An off-centre donor in a parabolic wire and a parallel magnetic field

The confinement has ω_x = 1 and ω_y = 1, and B = 2 lies along z. In effective atomic units and without spin, H = ½(p + A)² + ½(x − 0.5)² + ½y² − 1/r, with A = (−y, x, 0). Enclose E, the lowest level with even parity under z → −z, in the 3D continuum.

Bounds, including intermediate ones, are rounded outwards (lower ones down, upper ones up). Gaps and percentages come from the printed numbers.

Expanded, H = H₀ − 1/r with H₀ = ½p² + ρ² − ½x + L_z + 0.125, where ρ² = x² + y². Its normal modes have Ω⁴ − 6Ω² + 1 = 0, or Ω = 0.4142 and 2.414, and motion along z is free. So its spectrum in the sector starts at E₀ ≈ 1.414.

By the diamagnetic inequality, 0.315(p + A)² − 1/r ≥ −0.5/0.63. The rest of H is at least 0.711, so E ≥ −0.083. Giving 0.19p² to the attraction puts its level n = 1 at −0.5/0.38. Then H₀ − 0.19p² has Ω⁴ − 4.48Ω² + 0.0576 = 0, or Ω = 0.1136 and 2.114; and a classical minimum of −19/96, so it's at least 0.915. Together, E ≥ −0.401. From above, the trial function e^(−λr) with nℓ, m = 1s, 0 has ⟨H⟩ = 0.5λ² − λ + 0.125 + 2/λ², and λ = 1.7 gives E ≤ 0.563.

To prove E ≥ ε, show that H − ε has no negative eigenvalue. For a share t of the kinetic energy, write H − ε = [t(p² + λ²)/2 − 1/r] + W. The bracket is diagonal in the Sturmians, which are Coulomb functions with the common exponent λ and ⟨1/r⟩ = 1. Its entries are tλn − 1, with n = radial nodes + ℓ + 1, so only the first few are negative. If W ≥ 0, then W ≥ WP(PWP)⁻¹PW for any projector P (Aronszajn), and with P on a few Sturmians that leaves a finite matrix. For one function φ, with w = ⟨s, Wφ⟩ on each Sturmian s, the determinant changes sign, so that one negative eigenvalue is lifted, if ⟨φ, Wφ⟩ + Σw²/(tλn − 1) < 0. Sturmians left out of a table have w = 0.

Take t = 0.34, λ = 2.2 and ε = 0.19. Then H₀ − 0.17p² has Ω⁴ − 4.64Ω² + 0.1024 = 0, or Ω = 0.1489 and 2.149; and a classical minimum of −17/128, so it's at least 1.0161. That is at least ε + tλ²/2 = 1.0128, so W ≥ 0. For the single Sturmian φ with nℓ, m = 1s, 0, which L_z annihilates,
  Wφ = [1.452/r − 2.485 + ρ² − ½x]φ.
The table has each operator's element between s and φ at λ = 1. By scaling, w is their sum with the weights −2.485/2.2 ≈ −1.1295, 1/2.2³ ≈ 0.093914 and −0.5/2.2² ≈ −0.10331, plus 1.452 for s = φ.
s (nℓ, m) | overlap | ρ² | x | w | tλn − 1 | w²/(tλn − 1)
1s, 0 | 1 | 2 | 0 | 0.5103 | −0.252 | −1.033
2s, 0 | −√2/2 | −3√2 | 0 | 0.4002 | 0.496 | 0.3229
2p, 1 | 0 | 0 | −1 | 0.1033 | 0.496 | 0.02151
2p, −1 | 0 | 0 | 1 | −0.1033 | 0.496 | 0.02151
3s, 0 | 0 | 2√3 | 0 | 0.3253 | 1.244 | 0.08506
3p, 1 | 0 | 0 | 1/2 | −0.05166 | 1.244 | 0.0021
3p, −1 | 0 | 0 | −1/2 | 0.05166 | 1.244 | 0.0021
3d, 0 | 0 | −√6 | 0 | −0.2300 | 1.244 | 0.04252
4s, 0 | 0 | −1 | 0 | −0.09391 | 1.992 | 0.0044
4d, 0 | 0 | 1 | 0 | 0.09391 | 1.992 | 0.0044
The last column and ⟨φ, Wφ⟩ = 0.5103 add up to −0.016 < 0. That lifts the bracket's only negative entry, so E ≥ 0.19.

Now P takes all Sturmians with n ≤ N. The upper bound is Rayleigh–Ritz's in the same shells, with its own λ, and both are checked in interval arithmetic.
N | functions | λ | t | lower | upper | gap/binding | seconds, given λ
1 | 1 | 2.1 | 0.35 | 0.18 | 0.57 | 0.37 | 0.01
2 | 4 | 2.8 | 0.23 | 0.282 | 0.441 | 0.15 | 0.02
3 | 10 | 2.5 | 0.265 | 0.308 | 0.375 | 0.063 | 0.02
5 | 35 | 2.5 | 0.258 | 0.3424 | 0.3514 | 0.0084 | 0.05
7 | 84 | 3 | 0.195 | 0.34680 | 0.34817 | 0.0013 | 0.08
10 | 220 | 3 | 0.195 | 0.347625 | 0.347710 | 8.0e-5 | 0.4
14 | 560 | 3 | 0.195 | 0.3476789 | 0.3476828 | 3.7e-6 | 3
λ and t are only roughly tuned in each row, so a row can do worse than an earlier bound. With E₀ ≈ 1.41421356, the binding energy obeys 1.0665307 ≤ E₀ − E ≤ 1.0665347, and relative gaps use its lower end. The earlier lower bounds fall short of the best upper one by 40% (diamagnetic inequality), 70% (shared kinetic energy) and 15% (one-function projection).

Perturbation theory from −1/2 adds 2.125 at first order, and −43/3 (ℓ = 0), −0.5625 (ℓ = 1) and −10/3 (ℓ = 2) at second order. Its total, −16.6, is below the best lower bound by 1590% of the binding energy.

Keeping only the lowest angular momenta, at N = 10 and the same λ, with t searched afresh:
max ℓ | its weight in ψ at N = 14 (uncertified) | lower | upper
0 | 0.9231 | 0.275 | 0.46
1 | 0.0429 | 0.308 | 0.407
2 | 0.0287 | 0.3404 | 0.360
3 | 0.0031 | 0.3435 | 0.3538
4 | 0.0017 | 0.3465 | 0.3495

The best Ritz function's moments (uncertified), with the first trial's in brackets, are ⟨1/r⟩ ≈ 1.48 (1.70), ⟨x²⟩ ≈ 0.316 (0.346), ⟨y²⟩ ≈ 0.263 (0.346), ⟨z²⟩ ≈ 0.553 (0.346), ⟨x⟩ ≈ 0.202 (0) and ⟨L_z⟩ ≈ −0.0422 (0).

Varying B:
B | E₀ | binding at least | at most
0.7 | 1.059 | 0.9743 | 0.9744
1.4 | 1.221 | 1.0180 | 1.0181
2 | 1.414 | 1.0665 | 1.0666
2.8 | 1.720 | 1.1362 | 1.1363